Stability against breakup of a trion on a neutral donor with hole mass 1 and electron mass 1 in a plane

Five point charges move in a continuous plane, with H = Σ pᵢ²/2mᵢ + Σᵢ<ⱼ qᵢqⱼ/rᵢⱼ and ħ = 1. Particles 1 to 5 have charges +1, +1, −1, −1, −1 and masses ∞, 1, 1, 1, 1. E is the bottom of the spectrum. No exclusion principle is imposed, as if identical particles were bosons or all had different internal states. Labels such as 13 name groups of particles. Is there a bound state, and by how much?

All bounds are rounded outwards (lower ones down, upper ones up). Percentages come from the printed numbers and, except the first trial function's, are rounded down.

By the HVZ theorem the continuum starts at the lowest breakup into two fragments. A trial energy proves binding only against lower bounds on those. A fragment with no attraction counts as 0, and a pair with attraction −g/r and ν = 1/mᵢ + 1/mⱼ has −2g²/ν. Triples are bounded below by a verified local energy (Barta) or by their pairs, and quadruples by a splitting into triples. Upper bounds come from Gaussians or from their own breakups. Rounded outwards:
13, 14, 15: g = 1, ν = 1, energy −2
23, 24, 25: g = 1, ν = 2, energy −1
123, 124, 125: [−2.0113, −2.0045], at least 0.22% below its pair 13
134, 135, 145: [−2.2576, −2.2402], at least 12% below its pair 13
234, 235, 245: [−1.1297, −1.1215], at least 12% below its pair 23
1234, 1235, 1245: [−3.9450, −3.3472]
1345: [−3.0067, −2.2402]
2345: [−1.5034, −1.1215]

The breakups, up to symmetry, are:
fragments | their charges | energy
1234 + 5 | 0, −1 | [−3.9450, −3.3472]
134 + 25 | −1, 0 | [−3.2576, −3.2402]
234 + 15 | −1, 0 | [−3.1297, −3.1215]
1345 + 2 | −2, +1 | [−3.0067, −2.2402]
123 + 45 | +1, −2 | [−2.0113, −2.0045]
2345 + 1 | −2, +1 | [−1.5034, −1.1215]
345 + 12 | −3, +2 | 0
The lowest is 1234 + 5.

A first trial function is exp(−Σ aᵢⱼrᵢⱼ²), with a₁₃ = a₁₄ = a₁₅ = 0.34, a₂₃ = a₂₄ = a₂₅ = 0.14 and the rest zero. Its kinetic energy is Σaν ≈ (3 × 0.34 × 1 + 3 × 0.14 × 2) ≈ 1.86. Each ⟨1/r⟩ is √(2π/Ω), where Ω is the pair's resistance in a network of conductances aᵢⱼ: Ω₁₂ = 3.361, Ω₁₃ = Ω₁₄ = Ω₁₅ = 2.369, Ω₂₃ = Ω₂₄ = Ω₂₅ = 3.770, Ω₃₄ = Ω₃₅ = Ω₄₅ = 4.167. The potential energy is 1.367 − 3 × 1.629 − 3 × 1.291 + 3 × 1.228 ≈ −3.71. The total, about −1.85, is 53% short of −3.9450.

Sums of such Gaussians, symmetrized and with every aᵢⱼ locally optimized as a random search adds terms, under a growing cap on their widths, give in ball arithmetic the upper bounds U. Margins are relative, and rounded down.
Gaussians | U | margin below −3.9450 | below −3.3472 (no proof) | seconds
1 | −2.76 | −30.1% | −17.6% | 0.02
4 | −3.39 | −14.1% | 1.27% | 0.1
12 | −3.64 | −7.74% | 8.74% | 0.7
35 | −3.7068 | −6.04% | 10.7% | 2.6
100 | −3.7181 | −5.76% | 11.0% | 8.9
300 | −3.7197 | −5.72% | 11.1% | 51

The best U is 0.37 below the fragments' own upper bound, but two upper bounds prove nothing. Binding stays unproved until 1234 + 5 can be shown to lie above −3.7197. A separate splitting of H into triples gives E ≥ −5.676, so the binding energy is at most 2.33.

In the last trial state (⟨1/r⟩ is rounded so as to raise the energy, and ⟨r⟩ is uncertified):
pairs | qᵢqⱼ | ⟨1/r⟩ | ⟨r⟩ | ⟨r⟩ of the pair alone
12 | +1 | 1.3631 | 1.10 | –
13, 14, 15 | −1 | 2.4442 | 0.952 | 0.500
23, 24, 25 | −1 | 1.5965 | 1.22 | 1.00
34, 35, 45 | +1 | 1.1067 | 1.46 | –